A bulk exciton with Rashba coupling in both bands

In effective atomic units, H = ½p² + 0.25(σ_xp_y − σ_yp_x) − 0.2(τ_xp_y − τ_yp_x) − 1/r describes the relative motion at zero total momentum, with Pauli matrices σ and τ for the two carriers and no exchange. Enclose E, the lowest level with J_z = L_z + (σ_z + τ_z)/2 = 0, odd parity under x → −x combined with σ_xτ_x and even parity in z, in the 3D continuum.

Bounds are rounded outwards (lower ones down, upper ones up), and each ε up to which W ≥ 0 is proved is rounded down. Gaps and percentages come from the printed numbers.

The mirror parity makes the two helicities opposite, so the couplings subtract. Without the attraction, H₀ has in this sector the lowest band ½p² − √((0.45p_y)² + (0.45p_x)²). Its minimum is at |p| = 0.45, where the energy is E₀ = −0.45²/2 = −0.10125. Below, a label (m, spin) stands for its normalized projection on the mirror sector, so that m = 0 with ↑↓ has the spinor (|↑↓⟩ − |↓↑⟩)/√2.

Absorbing the coupling into a matrix gauge field costs at most (0.2025 + 0.2025)/2, so the diamagnetic inequality gives E ≥ −0.5 − 0.2025 = −0.7025. Giving 0.34p² to the attraction puts its lowest level in this sector, n = 1, at −0.5/0.68. Then the band of H₀ − 0.34p² starts at −0.45²/0.64 = −81/256. Together, E ≥ −1.0518. From above, the trial function e^(−λr) with nℓ, m, spin = 1s, 0, ↑↓ has ⟨H⟩ = 0.5λ² − λ, and λ = 1 gives E ≤ −0.5.

To prove E ≥ ε, show that H − ε has no negative eigenvalue. For a share t of the kinetic energy, write H − ε = [t(p² + λ²)/2 − 1/r] + W. The bracket is diagonal in the Sturmians, which are Coulomb functions with the common exponent λ and ⟨1/r⟩ = 1. Its entries are tλn − 1, with n = radial nodes + ℓ + 1, so only the first few are negative. If W ≥ 0, then W ≥ WP(PWP)⁻¹PW for any projector P (Aronszajn), and with P on a few Sturmians that leaves a finite matrix. For one function φ, with w = ⟨s, Wφ⟩ on each Sturmian s, the determinant changes sign, so that one negative eigenvalue is lifted, if ⟨φ, Wφ⟩ + Σw²/(tλn − 1) < 0. Sturmians left out of a table have w = 0.

Take t = 0.63, λ = 1.2 and ε = −0.735. Then the band of H₀ − 0.315p² starts at −0.45²/0.74 = −81/296. That is at least ε + tλ²/2 = −0.2814, so W ≥ 0. For the single Sturmian φ with nℓ, m, spin = 1s, 0, ↑↓,
  Wφ = [0.444/r + 0.015 + 0.25(σ_xp_y − σ_yp_x) − 0.2(τ_xp_y − τ_yp_x)]φ.
The table has each operator's element between s and φ at λ = 1. By scaling, w is their sum with the weights 0.015/1.2 = 0.0125, 0.25 and −0.2, plus 0.444 for s = φ.
s (nℓ, m, spin) | overlap | σ_xp_y − σ_yp_x | τ_xp_y − τ_yp_x | w | tλn − 1 | w²/(tλn − 1)
1s, 0, ↑↓ | 1 | 0 | 0 | 0.4565 | −0.244 | −0.8541
2s, 0, ↑↓ | −√2/2 | 0 | 0 | −0.008839 | 0.512 | 1.5e-4
2p, 1, ↓↓ | 0 | −1 | 1 | −0.4500 | 0.512 | 0.3955
The last column and ⟨φ, Wφ⟩ = 0.4565 add up to −0.0020 < 0. That lifts the bracket's only negative entry, so E ≥ −0.735.

A mixture φ = Σ c·s does better, at t = 0.59, λ = 1.2 and ε = −0.68. Then the band of H₀ − 0.295p² starts at −0.45²/0.82 = −81/328. That covers ε + tλ²/2 = −0.2552. With ⟨X⟩ for ⟨s, Xφ⟩ at λ = 1.2,
  w = ⟨s, Wφ⟩ = 0.492·n·c − 0.04⟨1⟩ + 0.25⟨σ_xp_y − σ_yp_x⟩ − 0.2⟨τ_xp_y − τ_yp_x⟩.
s (nℓ, m, spin) | c | ⟨1⟩ | ⟨σ_xp_y − σ_yp_x⟩ | ⟨τ_xp_y − τ_yp_x⟩ | w | tλn − 1 | w²/(tλn − 1)
1s, 0, ↑↓ | 20 | 16.667 | −7.0000 | 7.0000 | 6.0233 | −0.292 | −124.25
2s, 0, ↑↓ | 0 | −10.7645 | 0 | 0 | 0.43058 | 0.416 | 0.446
2p, 1, ↓↓ | 7 | 11.6667 | −21.3938 | 21.3938 | −3.2059 | 0.416 | 24.706
3s, 0, ↑↓ | −1 | −2.50000 | 4.04145 | −4.04145 | 0.44265 | 1.124 | 0.174
3p, 1, ↓↓ | 0 | −5.8333 | 0 | 0 | 0.23333 | 1.124 | 0.0484
3d, 0, ↑↓ | 1 | 2.5000 | −5.7155 | 5.7155 | −1.1960 | 1.124 | 1.2726
4s, 0, ↑↓ | 0 | 1.4434 | 0 | 0 | −0.057736 | 1.832 | 0.00182
4p, 1, ↓↓ | 0 | 0 | 2.08394 | −2.08394 | 0.93777 | 1.832 | 0.480
4d, 0, ↑↓ | 0 | −1.0206 | 0 | 0 | 0.040824 | 1.832 | 9.10e-4
4f, 1, ↓↓ | 0 | 0 | −1.89737 | 1.89737 | −0.85382 | 1.832 | 0.398
Here Σ cw = 96.39 and the last column sums to −96.72. Their total is negative, so E ≥ −0.68.

Now P takes all Sturmians with n ≤ N. The upper bound is Rayleigh–Ritz's in the same shells, with its own λ, and both are checked in interval arithmetic.
N | functions | λ | t | lower | upper | gap/binding | seconds, given λ
1 | 1 | 1.2 | 0.63 | −0.735 | −0.50 | 0.41 | 0.007
2 | 3 | 1.2 | 0.59 | −0.6822 | −0.666 | 0.028 | 0.008
3 | 6 | 1.2 | 0.59 | −0.67735 | −0.6759 | 0.0025 | 0.007
5 | 15 | 1.2 | 0.59 | −0.6770160 | −0.6770109 | 8.9e-6 | 0.008
7 | 28 | 1.2 | 0.59 | −0.677014838 | −0.677014823 | 2.6e-8 | 0.009
The binding energy obeys 0.575764823 ≤ E₀ − E ≤ 0.575764838, and relative gaps use its lower end. The earlier lower bounds fall short of the best upper one by 4.4% (diamagnetic inequality), 65% (shared kinetic energy), 10% (one-function projection) and 0.52% (mixture).

Perturbation theory from −1/2 adds −0.2025 (ℓ = 1) at second order. Its total, −0.7025, is below the best lower bound by 4.4% of the binding energy.

At N = 3 and λ = 1.2, a small t leaves more Sturmians with tλn < 1, and a large t makes W ≥ 0 fail sooner:
t | 1/(tλ) | W ≥ 0 is proved up to ε = | lower
0.06 | 13.9 | −0.1510 | none found
0.1 | 8.33 | −0.1845 | none found
0.3 | 2.78 | −0.3607 | −0.6829
0.59 | 1.41 | −0.6718 | −0.67735
0.79 | 1.05 | −1.0510 | −1.052

The best Ritz function's moments (uncertified), with the first trial's in brackets, are ⟨1/r⟩ ≈ 1.03 (1.00), ⟨r⟩ ≈ 1.44 (1.50), ⟨σ_xp_y − σ_yp_x⟩ ≈ −0.713 (0), ⟨τ_xp_y − τ_yp_x⟩ ≈ 0.713 (0) and ⟨σ·τ⟩ ≈ −2.17 (−3.00). The weights of ℓ = 0, 1 and 2 are 0.7843, 0.2068 and 0.0082, with the rest at higher ℓ.

Other levels, bounded the same way:
sector | level | lower | upper | level − E ≥ | ≤
J_z = 0, even mirror parity, even in z | 1 | −0.50250 | −0.50249 | 0.17451 | 0.17453
J_z = 1, even in z | 1 | −0.60965 | −0.60963 | 0.06736 | 0.06739
J_z = 2, even in z | 1 | −0.29400 | −0.29399 | 0.38301 | 0.38303

The sector's lowest level of H + g(σ_xp_y − σ_yp_x) is concave in g, and its slope is the mean ⟨σ_xp_y − σ_yp_x⟩. So the chords between lower bounds at ±g and E ≤ −0.677014823 enclose that mean.
g | lower at g | lower at −g | mean ≥ | ≤
0.07 | −0.729686651 | −0.629959702 | −0.753 | −0.672
0.007 | −0.682036033 | −0.672049701 | −0.7174 | −0.7093
0.0008 | −0.677585860 | −0.676444549 | −0.71380 | −0.71284